³⁵Cl in the d5/2–s1/2–d3/2 shell model with a quadrupole force, spin 5/2

³⁵Cl is modelled as nine protons and ten neutrons outside an inert ¹⁶O core, in the finite basis of the orbits 0d5/2, 1s1/2 and 0d3/2 at ε = 0, 0.9 and 5.1 MeV. They interact only through the force −0.2 MeV·(r₁r₂/b²)² P₂(cos θ₁₂) between distinct nucleons, for oscillator orbitals of length b. Bound E, the lowest of the 400 levels with spin I = 5/2.

Bounds are rounded outwards (lower ones down, upper ones up). Gaps come from the printed numbers, and each set of other percentages is rounded to sum to 100%, counting any unlisted rest.

Diagonal elements of the interaction V, in MeV:
d5/2–d5/2, J = 0…5: −0.56, −0.37, −0.06, 0.23, 0.28, −0.20
d5/2–s1/2, J = 2, 3: 0.08, −0.40 (T = 0) and −0.08, 0.40 (T = 1)
d5/2–d3/2, J = 1…4: −0.43, 0.15, 0.22, −0.20 (T = 0) and −0.35, −0.04, 0.40, −0.08 (T = 1)
s1/2–s1/2, J = 0, 1: 0, 0
s1/2–d3/2, J = 1, 2: −0.40, −0.08 (T = 0) and 0.40, 0.08 (T = 1)
d3/2–d3/2, J = 0…3: −0.49, −0.10, 0.29, −0.10
Between J = 0 pairs in d5/2, s1/2, d3/2, V ≈ [−0.56, −0.69, −0.17; −0.69, 0, −0.57; −0.17, −0.57, −0.49].

Average over all determinants of protons (d5/2)⁶ (s1/2)² (d3/2)¹, neutrons (d5/2)⁶ (s1/2)² (d3/2)². Pair counts times means of the unrounded V, isospin 0 then 1, are 21·(−0.080) + 45·0.112 for d5/2–d5/2, 12·(−0.200) + 36·0.200 for d5/2–s1/2, 9·(−0.035) + 27·0.035 for d5/2–d3/2, 3·(−0.200) + 9·0.200 for s1/2–d3/2 and 1.25·(−0.098) + 1.75·0.163 for d3/2–d3/2, with a mean of 0 for the other 6 pairs. With Σε = 18.9, this centroid, taken without regard to spin, is 29.05.

H is the sum over 171 pairs of V + (ε₁ + ε₂)/18, whose lowest eigenvalues, with their (J, T), are at least −1.170 (0, 1), −1.144 (1, 0), −0.857 (3, 0) and −0.769 (2, 1). So E ≥ 171·(−1.170) ≥ −200.07. By Sasaki's bound one pair state holds at most (19 − 1)/2 = 9 pairs, so filling the multiplets gives E ≥ 27·(−1.170) + 27·(−1.144) + 63·(−0.857) + 54·(−0.769) ≥ −158.00.

Minimizing ⟨H⟩ over two-body density matrices that obey necessary conditions gives a lower bound. Coupled to good angular momentum, the matrix has 63 entries, with ⟨I²⟩ = 35/4 (which fixes the spin only on average) and ⟨T²⟩ ≥ 3/4. D, Q and G require ⟨O†O⟩ ≥ 0 for O = aa, a†a† and a†a, and T1 and T2 require ⟨O†O + OO†⟩ ≥ 0 for a†a†a† and a†a†a, in blocks labelled by the rank and isospin of O. Where a row's optimum clearly violates a block not yet imposed, one is named.
conditions | blocks, largest size | E ≥ | gap | violated eigenvalue | time
D | 10, 5 | −127.33 | 11911% | G(1, 0): −32 | 30 ms
DQ | 20, 5 | 25.89 | 215% | G(1, 0): −0.33 | 50 ms
DG | 22, 8 | 26.52 | 167% | Q(2, 0): −0.11 | 70 ms
DQG | 32, 8 | 27.70 | 77% | T2(3/2, 1/2): −0.14 | 80 ms
+T1 | 45, 22 | 27.91 | 61% | T2(1/2, 1/2): −0.010 | 0.2 s
+T2 | 60, 66 | 27.96 | 57% | – | 1 s
From above, diagonalization (1,395 states, 0.4 s) gives 28.71. So 27.96 ≤ E ≤ 28.71 MeV, with the lower bound from the +T2 row, whose own certificate isn't printed. Gaps to that upper bound are shares of 1.31 MeV, the depth of V's lowest eigenvalue.

In the trial state, the DQG certificate's squares make up its gap of 1.01 MeV (G 69%, D 21%, Q 10%). Of its 12 G blocks, these matter most. Listed, from unrounded values, are the lowest eigenvalue at the DQ optimum, the MeV lost if the block is dropped, its squares' value in the trial state, and the main transitions in its leading square.
block | eigenvalue | loss | value | transitions
(1, 1) | −0.26 | 0.29 | 0.46 | 60% d3/2→d5/2, 16% d3/2→s1/2, 10% d3/2→d3/2
(2, 0) | −0.20 | 0.19 | 0.16 | 72% d3/2→d5/2, 23% d3/2→s1/2
(1, 0) | −0.33 | 0.049 | 0.05 | 59% d3/2→d5/2, 21% s1/2→s1/2, 16% d3/2→s1/2
(2, 1) | 0.01 | 0.011 | 0.02 | 48% d3/2→d5/2, 28% d3/2→s1/2, 24% s1/2→d5/2

The orbits' occupations (uncertified), and the number of pairs in the fullest J = 0 isotriplet:
optimum | d5/2 | s1/2 | d3/2 | pairs
DQ | 11.86 | 3.44 | 3.71 | 3.92
DQG | 11.94 | 3.88 | 3.18 | 3.00
+T1 | 11.94 | 3.89 | 3.17 | 3.00
+T2 | 11.95 | 3.90 | 3.15 | 2.99
diagonalization | 11.96 | 3.85 | 3.19 | 2.98

The lowest level of each of these spins, with the same H, has these two lower bounds and upper bound:
I | DQG | +T2 | E ≤
1/2 | 27.01 | 27.20 | 28.83
3/2 | 27.22 | 27.42 | 27.71
5/2 | 27.70 | 27.96 | 28.71
7/2 | 28.53 | 28.78 | 28.96
9/2 | 29.68 | 30.01 | 31.80
11/2 | 31.15 | 31.60 | 33.58
13/2 | 32.94 | 33.50 | 34.01
These figures can't order I = 1/2 against I = 3/2. Above the I = 3/2 level, I = 5/2 lies at 0.25 to 1.29, I = 7/2 lies at 1.07 to 1.54 and I = 9/2 lies at 2.30 to 4.38 MeV, and I = 11/2 and 13/2 lie above it too. A mixture of the I = 3/2 and 7/2 trial states has the same ⟨I²⟩ as I = 5/2 and an energy of at most 28.24, so no further positivity condition could lift that spin's bound above that energy.